Bounds from concavity in the Hubbard model on a chain with four-rings and four sites per cell at n = 1

Spin-½ electrons move on an infinite one-dimensional lattice with sites A, B, C and D in each cell. Each cell's bonds, with the far end's cell offset in brackets, are of five types:
  α: A–B
  β: A–D, C–A(1)
  γ: B–C, D–B(1)
  δ: C–D
  ζ: A–A(1)
Coordination numbers are 5 for A, and 3 for B, C and D.

  H = −Σ_bonds t T_ij + Σ_sites (U/2) q_i²,

with T_ij = Σ_σ (c†_iσ c_jσ + h.c.) and q_i = n_i − 1. Here t = 1 and U = 12. There is n = 1 electron per site, and e is the ground-state energy per site. What do energy bounds at other values of U prove about w = ⟨∂H/∂U⟩ per site, in any ground state at U = 12?

Bounds on e and w are rounded outwards (lower ones down, upper ones up). Gaps come from the printed numbers.

Here w = 0.125⟨q_i² on A⟩ + 0.125⟨q_i² on B⟩ + 0.25⟨q_i² on C and D⟩, averaged over equivalent terms. The ground state at U = 12 is a trial state at any other U, so e(U) ≤ e(12) + (U − 12)w. A lower bound at a larger U therefore limits w from below, and one at a smaller U from above.

Lower bounds come from Anderson's argument. In a symmetry-averaged state equivalent terms have equal means, so one cell of H has the same mean as any cluster operator h with the same total coefficient for each type of term. That mean is at least the lowest level of h over all particle numbers, or the sum of these if several clusters share h. The equivalent sites are C ~ D. The coefficients are optimized on the sites A0 B0 C0 D0 (I) and A0 C0 D0 A1 (II), and then on A0 C0 D0 A1 B1 C1 D1 A2, there with T_ij and S_i·S_j allowed on further pairs (S_i the spin at i), in 6 s a point. Sites are named by position, so B1 is site B of cell 1. Upper bounds are from matrix-product states of bond dimension up to 56. The gap between the two is given relative to the energy that the upper bound gains over uncorrelated sites, filled at random so as to minimize just the on-site terms. These have energy 0.

At U = 12, with sites numbered from 1 as listed, the coefficients on four sites round to
  h on I = −T_12 − 0.12 T_14 − 2 T_23 − 0.54 T_34 + 0.14 q_1² + 6 q_2² + 6.75 q_3² + 0.06 q_4².
  h on II = −1.88(T_13 + T_24)/2 − 0.46 T_23 − T_14 + 5.86(q_1² + q_4²)/2 + 5.19(q_2² + q_3²)/2.
With 0, 1, 2, … electrons the lowest levels are about 12.95, 4.47, −1.17, −1.38, −1.486, −1.38, −1.17, 4.47, 12.95 on I; 11.05, 6.52, 2.73, 0.53, −1.383, 0.53, 2.73, 6.52, 11.05 on II. The proved minima give e ≥ [−1.4865 − 1.3833]/4 ≥ −0.718.

At U = 24, the coefficients on four sites round to
  h on I = −T_12 − 0.12 T_14 − 2 T_23 − 0.56 T_34 + 0.04 q_1² + 12 q_2² + 12.54 q_3² + 1.04 q_4².
  h on II = −1.88(T_13 + T_24)/2 − 0.44 T_23 − T_14 + 11.96(q_1² + q_4²)/2 + 10.42(q_2² + q_3²)/2.
The levels are about 25.62, 11.29, 0.33, −0.72, −0.834, −0.72, 0.33, 11.29, 25.62 on I; 22.38, 14.91, 8.49, 3.71, −0.761, 3.71, 8.49, 14.91, 22.38 on II. The proved minima give e ≥ [−0.8337 − 0.7613]/4 ≥ −0.399.

The table's other lower bounds, including all those on 8 sites, come from separate certificates that are not shown. Unless stated otherwise, what follows uses the better lower bound in each row.
U | lower bound, 4 sites | lower bound, 8 sites | upper bound | gap
0 | −2.062 | −1.554 | – | –
3 | −1.475 | −0.967 | – | –
6 | −1.116 | −0.645 | −0.574 | 12%
9 | −0.880 | −0.469 | – | –
12 | −0.718 | −0.365 | −0.330 | 11%
18 | −0.516 | −0.249 | – | –
24 | −0.399 | −0.187 | −0.174 | 7.5%
36 | −0.273 | −0.125 | – | –
48 | −0.206 | −0.093 | – | –

The chords from U = 12 are:
  to 0: w ≤ (−0.330 + 1.554)/12 ≤ 0.102
  to 3: w ≤ (−0.330 + 0.967)/9 ≤ 0.071
  to 6: w ≤ (−0.330 + 0.645)/6 ≤ 0.053
  to 9: w ≤ (−0.330 + 0.469)/3 ≤ 0.047
  to 18: w ≥ (−0.249 + 0.330)/6 ≥ 0.013
  to 24: w ≥ (−0.187 + 0.330)/12 ≥ 0.011
  to 36: w ≥ (−0.125 + 0.330)/24 ≥ 0.008
  to 48: w ≥ (−0.093 + 0.330)/36 ≥ 0.006
So 0.013 ≤ w ≤ 0.047, from U = 18 and 9. The trial state has 0.024 (uncertified). With four sites the range is 0.003 to 0.128.

At U = 6 the best chords go to 9 and 3: w ≥ (−0.469 + 0.574)/3 ≥ 0.035 and w ≤ (−0.574 + 0.967)/3 ≤ 0.131, against 0.067 in the trial state.
At U = 24 the best chords go to 36 and 18: w ≥ (−0.125 + 0.174)/12 ≥ 0.004 and w ≤ (−0.174 + 0.249)/6 ≤ 0.013, against 0.007 in the trial state.
Thus w falls by at least 0.022 from U = 6 to 24. Concavity also fills in the table: e(15) is at least the average of −0.365 and −0.249, so at least −0.307, and at most −0.330 + 3 × (0.047) ≤ −0.189.